Temple's inequality for a well between two plateaus

(a) A particle on the line has H = −d²/dx² + V with V = 4 tanh³x + 8 tanh²x − 2 tanh x (ħ²/2m = 1). E₀ is its lowest energy. Enclose E₀ from the mean and variance of H in simple states, with a proved bound on the next level.
(b) As in (a), with V = 4 tanh³x + 8 tanh²x − 9 tanh x.

Bounds are rounded outwards (lower ones down, upper ones up), ρ is rounded down, and energy variances are rounded up. Gaps and percentages come from the rounded numbers as printed.

(a) Put t = tanh x ∈ (−1, 1), so that t′ = 1 − t² and V = 4t³ + 8t² − 2t, which tends to 6 on the left and 10 on the right.

Let E₁ be the bottom of the rest of the spectrum. The Rosen–Morse potential V₀ = 35t²/4 + 5t/4 has levels eₙ = 35/4 − (5/2 − n)² − (25/64)/(5/2 − n)² while 5/2 − n > √10/4, and a continuum from 15/2. Since
  V − V₀ + 3/2 = 4t³ − 3t²/4 − 13t/4 + 3/2 = (t + 1)[4(t − 19/32)² + 23/256] ≥ 0
min–max gives E₁ ≥ 911/144 − 3/2 = 695/144.

If E₁ ≥ ρ, then (H − E₀)(H − ρ) ≥ 0, so a state of mean energy η < ρ and variance σ² gives Temple's bounds η − σ²/(ρ − η) ≤ E₀ ≤ η. Take ρ = 19/4.

For ψ = φ = (sech x)^(7/3), (H − 7/3)ψ = (4t³ + 2t²/9 − 2t)φ. Averaging over the normalized φ², (n + 14/3)⟨tⁿ⁺¹⟩ = n⟨tⁿ⁻¹⟩, so ⟨t⟩ = 0, ⟨t²⟩ = 3/17, ⟨t³⟩ = 0, ⟨t⁴⟩ = 27/391, ⟨t⁵⟩ = 0 and ⟨t⁶⟩ = 405/11339. Then
  (ψ, (H − 7/3)ψ) = ⟨4t³ + 2t²/9 − 2t⟩ = 2/51
  ‖(H − 7/3)ψ‖² = ⟨16t⁶ + 16t⁵/9 − 1292t⁴/81 − 8t³/9 + 4t²⟩ = 6480/11339 − 76/69 + 12/17 = 352/2001
so η = 7/3 + 2/51 = 121/51 and σ² = 352/2001 − (2/51)² < 0.175. Thus E₀ ≥ 121/51 − 0.175/(19/4 − 121/51) > 2.2989.

For ψ = (1 + 2t/3)φ with φ = e^(−x/2) sech²x, (H − 2)ψ = (8t⁴/3 + 4t³/3 − 4t²/3 − t/6 + 5/12)φ. Averaging over the normalized φ², (n + 4)⟨tⁿ⁺¹⟩ = n⟨tⁿ⁻¹⟩ − ⟨tⁿ⟩, so ⟨t⟩ = −1/4, ⟨t²⟩ = 1/4, ⟨t³⟩ = −1/8, ⟨t⁴⟩ = 1/8, ⟨t⁵⟩ = −5/64, ⟨t⁶⟩ = 5/64, ⟨t⁷⟩ = −7/128 and ⟨t⁸⟩ = 7/128. Then
  ‖ψ‖² = ⟨4t²/9 + 4t/3 + 1⟩ = 1/9 − 1/3 + 1 = 7/9
  (ψ, (H − 2)ψ) = ⟨16t⁵/9 + 32t⁴/9 + 4t³/9 − 13t²/9 + t/9 + 5/12⟩ = −5/36 + 4/9 − 1/18 − 13/36 − 1/36 + 5/12 = 5/18
  ‖(H − 2)ψ‖² = ⟨64t⁸/9 + 64t⁷/9 − 16t⁶/3 − 40t⁵/9 + 32t⁴/9 + 14t³/9 − 13t²/12 − 5t/36 + 25/144⟩ = 7/18 − 7/18 − 5/12 + 25/72 + 4/9 − 7/36 − 13/48 + 5/144 + 25/144 = 17/144
so η = 2 + (5/18)/(7/9) = 33/14 and σ² = (17/144)/(7/9) − (5/14)² = 19/784. Thus E₀ ≥ 33/14 − (19/784)/(19/4 − 33/14) = 629/268 > 2.3470.

So 2.3470 ≤ E₀ ≤ 2.3572, a gap of 0.41% of the zero-point energy (2.47). Numerically (uncertified) E₀ ≈ 2.35451. On the same scale the lower bounds 2.2989 and 2.3470 miss it by 2.3% and 0.30%, and the upper bounds 2.3726 and 2.3572 by 0.73% and 0.11%. With the numerical E₁ ≈ 5.791 for ρ, the last state would give about 2.35009 (uncertified).

(b) Put t = tanh x ∈ (−1, 1), so that t′ = 1 − t² and V = 4t³ + 8t² − 9t, which tends to 13 on the left and 3 on the right.

The Rosen–Morse potential V₀ = 165t²/16 − 33t/8 has levels eₙ = 165/16 − (11/4 − n)² − (1089/256)/(11/4 − n)² while 11/4 − n > √33/4, and a continuum from 99/16. Since
  V − V₀ + 17/5 = 4t³ − 37t²/16 − 39t/8 + 17/5 = (t − 7/8)²(4t + 955/223) + (1445/3568)(t − 93/170)² ≥ 0
min–max gives E₁ ≥ 4595/784 − 17/5 = 9647/3920.

Take ρ = 12/5.

For ψ = φ = e^(3x/2) sech³x, (H − 3/4)ψ = (4t³ − 4t²)φ. Averaging over the normalized φ², (n + 6)⟨tⁿ⁺¹⟩ = n⟨tⁿ⁻¹⟩ + 3⟨tⁿ⟩, so ⟨t²⟩ = 5/14, ⟨t³⟩ = 29/112, ⟨t⁴⟩ = 23/112, ⟨t⁵⟩ = 37/224 and ⟨t⁶⟩ = 31/224. Then
  (ψ, (H − 3/4)ψ) = ⟨4t³ − 4t²⟩ = 29/28 − 10/7 = −11/28
  ‖(H − 3/4)ψ‖² = ⟨16t⁶ − 32t⁵ + 16t⁴⟩ = 31/14 − 37/7 + 23/7 = 3/14
so η = 3/4 − 11/28 = 5/14 and σ² = 3/14 − (11/28)² = 47/784. Thus E₀ ≥ 5/14 − (47/784)/(12/5 − 5/14) = 375/1144 > 0.3277.

For ψ = (1 + t/2)φ with φ = e^x·(sech x)^(5/2), Hψ = (2t⁴ + t³/8 − 7t²/4 + t/4 + 1/2)φ. Averaging over the normalized φ², (n + 5)⟨tⁿ⁺¹⟩ = n⟨tⁿ⁻¹⟩ + 2⟨tⁿ⟩, so ⟨t⟩ = 2/5, ⟨t²⟩ = 3/10, ⟨t³⟩ = 1/5, ⟨t⁴⟩ = 13/80, ⟨t⁵⟩ = 1/8, ⟨t⁶⟩ = 17/160, ⟨t⁷⟩ = 7/80 and ⟨t⁸⟩ = 49/640. Then
  ‖ψ‖² = ⟨t²/4 + t + 1⟩ = 3/40 + 2/5 + 1 = 59/40
  (ψ, Hψ) = ⟨t⁵ + 33t⁴/16 − 3t³/4 − 13t²/8 + t/2 + 1/2⟩ = 1/8 + 429/1280 − 3/20 − 39/80 + 1/5 + 1/2 = 669/1280
  ‖Hψ‖² = ⟨4t⁸ + t⁷/2 − 447t⁶/64 + 9t⁵/16 + 41t⁴/8 − 3t³/4 − 27t²/16 + t/4 + 1/4⟩ = 49/160 + 7/160 − 7599/10240 + 9/128 + 533/640 − 3/20 − 81/160 + 1/10 + 1/4 = 2097/10240
so η = (669/1280)/(59/40) = 669/1888 and σ² = (2097/10240)/(59/40) − (669/1888)² < 0.0133. Thus E₀ ≥ 669/1888 − 0.0133/(12/5 − 669/1888) > 0.3478.

So 0.3478 ≤ E₀ ≤ 0.3544, a gap of 0.27% of the zero-point energy (2.43). Numerically (uncertified) E₀ ≈ 0.35242. On the same scale the lower bounds 0.3277 and 0.3478 miss it by 1.0% and 0.19%, and the upper bounds 0.3572 and 0.3544 by 0.20% and 0.081%. By Eckart's inequality the last state has a squared overlap of at least (ρ − η)/(ρ − E₀) ≥ (19311/9440)/(12/5 − 0.3478) ≥ 0.9968 with the true one.